The hyperfine ground state of a vacancy with 15 nuclei

A spin 1, S₁, has H = Σ A S₁·I (model values, MHz) with 3 × ¹⁴N (I = 1, A = 40), 3 × ¹⁴N (I = 1, A = 10), 6 × ¹¹B (I = 3/2, A = 4) and 3 × ¹¹B (I = 3/2, A = 3). Bound the lowest energy E₀.

Bounds are rounded outwards (lower ones down, upper ones up), term by term in the sums for δ. Errors come from the printed bounds.

E₀ is at least the sum of the minima of H's parts, and for spins a ≤ b a dot product lies between −a(b+1) and ab. Nucleus by nucleus, E₀ ≥ −3×40×1×(1 + 1) − 3×10×1×(1 + 1) − 6×4×1×(3/2 + 1) − 3×3×1×(3/2 + 1) = −382.5.

Call the groups' total spins S₂ to S₅. A star of bonds has no sign problem, so by Perron–Frobenius the ground state has each at its largest size, K = 3×1 = 3 for S₂, 3×1 = 3 for S₃, 6×3/2 = 9 for S₄ and 3×3/2 = 9/2 for S₅. Lieb–Mattis gives its total spin, S = |3 + 3 + 9 + 9/2 − 1| = 37/2. The collinear state gives E₀ ≤ −1×(40×3 + 10×3 + 4×9 + 3×9/2) = −199.5, and group by group E₀ ≥ −40×1×(3 + 1) − 10×1×(3 + 1) − 4×1×(9 + 1) − 3×1×(9/2 + 1) = −256.5.

Slice the couplings into nested layers, each with one coupling to a sum of spins S(…):
  30 S₁·S₂ ≥ −30×1×(3 + 1) = −120
  6 S₁·S(2,3) ≥ −6×1×(6 + 1) = −42
  S₁·S(2,3,4) ≥ −1×1×(15 + 1) = −16
  3 S₁·S(2,3,4,5) ≥ −3×1×(39/2 + 1) = −61.5
So E₀ ≥ −239.5.

Split S₁ into 2 spins 1/2, and minimize each alone. For spin 1/2 and A > 0 the ground state has every group up and the central spin down, mixed with single flip-flops. Its energy is −ΣAK/2 − δ, where the secular equation reads δ = Σ A²K/(2ΣAK + 2δ − A). Here 2ΣAK = 399 and A²K = 40²×3 = 4800, 10²×3 = 300, 4²×9 = 144, 3²×9/2 = 40.5. The right side falls with δ, so upper and lower bounds alternate, starting from half the largest A:
  δ ≤ 20 gives δ ≥ 4800/399 + 300/429 + 144/435 + 40.5/436 ≥ 12.03 + 0.69 + 0.33 + 0.09 = 13.14
  δ ≥ 13.14 gives δ ≤ 4800/385.28 + 300/415.28 + 144/421.28 + 40.5/422.28 ≤ 12.46 + 0.73 + 0.35 + 0.1 = 13.64
  δ ≤ 13.64 gives δ ≥ 4800/386.28 + 300/416.28 + 144/422.28 + 40.5/423.28 ≥ 12.426 + 0.72 + 0.341 + 0.095 = 13.582
  δ ≥ 13.582 gives δ ≤ 4800/386.164 + 300/416.164 + 144/422.164 + 40.5/423.164 ≤ 12.43 + 0.721 + 0.342 + 0.096 = 13.589
So E₀ ≥ −2×(399/4 + 13.589) = −226.678.

From above, couple spins of sizes a and b to c (a ⊗ b → c), step by step. In a coupled state Sᵢ acts as gᵢS(X) (projection theorem), with g = 1 at first. Joining X to Y adds the energy G times the product S(X)·S(Y), where G = Σ A gᵢgⱼ over the bonds between them:
  Align S(2,3) to 6: g = 1/2.
  Align S(4,5) to 27/2: g = 1/3 for spin 9/2 and 2/3 for spin 9.
  S₁ with S(2,3), 1 ⊗ 6 → 5: product (30 − 2 − 42)/2 = −7, G = 40×(1/2) + 10×(1/2) = 25, energy −175; g scales by (2 − 7)/30 = −1/6 and 7/6.
  S(1,2,3) with S(4,5), 5 ⊗ 27/2 → 37/2: product (360.75 − 30 − 195.75)/2 = 67.5, G = 4×(−1/6)×(2/3) + 3×(−1/6)×(1/3) = −11/18, energy −41.25.
So E₀ ≤ −175 − 41.25 = −216.25, with S = 37/2.

Diagonalizing 15 states certifies −225.92 ≤ E₀ ≤ −225.91 MHz. Measured from the upper end, and relative to the 26.41 that it gains below the collinear state, the errors are 593% for nuclei, 116% for groups, 51% for layers, 2.9% for δ and 37% for the coupled state. At total Sᶻ = 37/2, ⟨Sᶻ⟩ ≈ −0.867 for S₁, 2.880 for S₂, 2.992 for S₃, 8.996 for S₄ and 4.499 for S₅.